The second electron miniband of a nonpolar ZnO/MgZnO superlattice with nine layers in 13.5 nm

At zero in-plane momentum, an electron's envelope u(z) has H = −(d/dz) p (d/dz) + V, with p = (38.1/m) meV nm² for a relative mass m. These model layers repeat without end:

layer | material | d (nm) | V (meV) | m
1 | Mg0.3Zn0.7O | 0.5 | 420 | 0.3
2 | ZnO | 3 | 0 | 0.24
3 | Mg0.1Zn0.9O | 1.5 | 140 | 0.26
4 | Mg0.3Zn0.7O | 0.5 | 420 | 0.3
5 | ZnO | 3 | 0 | 0.24
6 | Mg0.1Zn0.9O | 0.8 | 140 | 0.26
7 | Mg0.3Zn0.7O | 0.5 | 420 | 0.3
8 | ZnO | 2.5 | 0 | 0.24
9 | Mg0.1Zn0.9O | 1.2 | 140 | 0.26

Enclose miniband 2 for all Bloch vectors, in meV.

All bounds are rounded outwards (lower ones down, upper ones up). Widths, gaps and percentages come from the printed bounds.

A free (Neumann) cut lets u jump, so it can only lower the levels. A hard (Dirichlet) one forces u = 0, and can only raise them. Neither leaves any dependence on the Bloch vector. Cutting all nine interfaces leaves boxes with levels V + p(jπ/d)², from j = 0 if free and j = 1 if hard. Here p ≈ 127.0, 158.75, 146.54, 127.0, 158.75, 146.54, 127.0, 158.75, 146.54 and pπ²/d² ≈ 5014, 174.1, 642.8, 5014, 174.1, 2260, 5014, 250.7, 1004. Rounded outwards, the free levels start 0, 0, 0 and the hard ones 175, 175, 251.

Cutting through the middles of layers 1, 4 and 7 leaves three wells.

between layers | lowest free levels ≥ | lowest hard levels ≤
1 and 4 | 49.6, 190.8 | 81.6, 299.0
4 and 7 | 48.8, 204.2 | 90.2, 354.6
7 and 1 | 59.8 | 107.2

Sorted, these put miniband 2 in [49.6, 90.2] and miniband 3 above 59.8, which doesn't separate them.

Each level is certified by a count. A layer's solution with end values u and w gives ⟨H − E⟩ = a(u² + w²) − 2buw, where q = √(|E − V|/p), a = pq cot qd and b = pq/sin qd (hyperbolic if E < V). Adding these forms gives an exact Schur complement, a cyclic matrix in which neighbouring interfaces couple by −b (the last by +b if u is antiperiodic). So the levels below E number Σ ⌊qd/π⌋, over layers with E > V, plus that matrix's negative pivots (Wittrick–Williams).

By Floquet theory the bottom of miniband 2 is the second antiperiodic level. At E = 62.9, with p and q unrounded in the later columns:

layer | E − V | q | qd | a | b
1 | −357.1 | 1.6768 | 0.838 | 310.90 | 226.51
2 | 62.9 | 0.6295 | 1.888 | −32.85 | 105.19
3 | −77.1 | 0.7254 | 1.088 | 133.51 | 80.78
4 | −357.1 | 1.6768 | 0.838 | 310.90 | 226.51
5 | 62.9 | 0.6295 | 1.888 | −32.85 | 105.19
6 | −77.1 | 0.7254 | 0.580 | 203.29 | 173.28
7 | −357.1 | 1.6768 | 0.838 | 310.90 | 226.51
8 | 62.9 | 0.6295 | 1.574 | −0.29 | 99.93
9 | −77.1 | 0.7254 | 0.870 | 151.50 | 107.96

From the interface before layer 1, the diagonal is 462.40, 278.05, 100.66, 444.41, 278.05, 170.44, 514.19, 310.61, 151.21 and the corner entry 107.96. These rounded entries have pivots 462, 167, 34.4, 255, 76.8, 26.4, −625, 393, 1.2, of the same signs as the exact ones, so the count is 0 + 1 = 1 and the bottom is above 62.9.

The top of miniband 2 is the second periodic level. At E = 70.7:

layer | E − V | q | qd | a | b
1 | −349.3 | 1.6584 | 0.829 | 309.71 | 227.07
2 | 70.7 | 0.6673 | 2.002 | −48.75 | 116.62
3 | −69.3 | 0.6877 | 1.032 | 130.11 | 82.30
4 | −349.3 | 1.6584 | 0.829 | 309.71 | 227.07
5 | 70.7 | 0.6673 | 2.002 | −48.75 | 116.62
6 | −69.3 | 0.6877 | 0.550 | 201.29 | 174.25
7 | −349.3 | 1.6584 | 0.829 | 309.71 | 227.07
8 | 70.7 | 0.6673 | 1.668 | −10.37 | 106.45
9 | −69.3 | 0.6877 | 0.825 | 148.65 | 109.28

From the interface before layer 1, the diagonal is 458.36, 260.96, 81.36, 439.82, 260.96, 152.54, 511.00, 299.34, 138.28 and the corner entry −109.28. These rounded entries have pivots 458, 148, −10.2, 1101, 214, 89.0, 170, −4.1, 99.3, of the same signs as the exact ones, so the count is 0 + 2 = 2 and the top is below 70.7.

Bisecting on the same count gives the levels for each choice of cut:

cut at | bottom ≥ | top ≤ | excess over the last row's width | time
every interface | 0 | 175 | 2188% | –
every barrier | 49.6 | 90.2 | 431% | 0.2 s
middle of layer 1 only | 62.5 | 79.6 | 124% | 68 ms on average
middle of layer 2 only | 62.9 | 85.7 | 198% | –
middle of layer 3 only | 61.2 | 75.0 | 80% | –
middle of layer 4 only | 61.2 | 73.5 | 61% | –
middle of layer 5 only | 60.5 | 82.6 | 189% | –
middle of layer 6 only | 62.3 | 86.4 | 215% | –
middle of layer 7 only | 62.0 | 75.0 | 70% | –
middle of layer 8 only | 62.66 | 71.14 | 11% | –
middle of layer 9 only | 61.64 | 70.98 | 22% | –
no cut | 62.99 | 70.64 | – | 59 ms

The free cut in layer 4 loses about 1.8 at the bottom. Adding γu² just after it and subtracting γu² just before it changes nothing in the uncut crystal, but makes the bound 62.28 at γ = 180, 62.99 at γ = 360 and 62.87 at γ = 710 meV nm. These γ are chosen from the uncut crystal's edge state, as about half, once and twice its p(du/dz)/u ≈ 357 there.

With no cut, the bottom is also at most 63.00 and the top at least 70.63, so the width lies in [7.63, 7.65]. Miniband 1 ends in [60.51, 60.52], so the gap below lies in [2.47, 2.49]. Miniband 3 starts in [86.49, 86.50], so the gap above lies in [15.85, 15.87].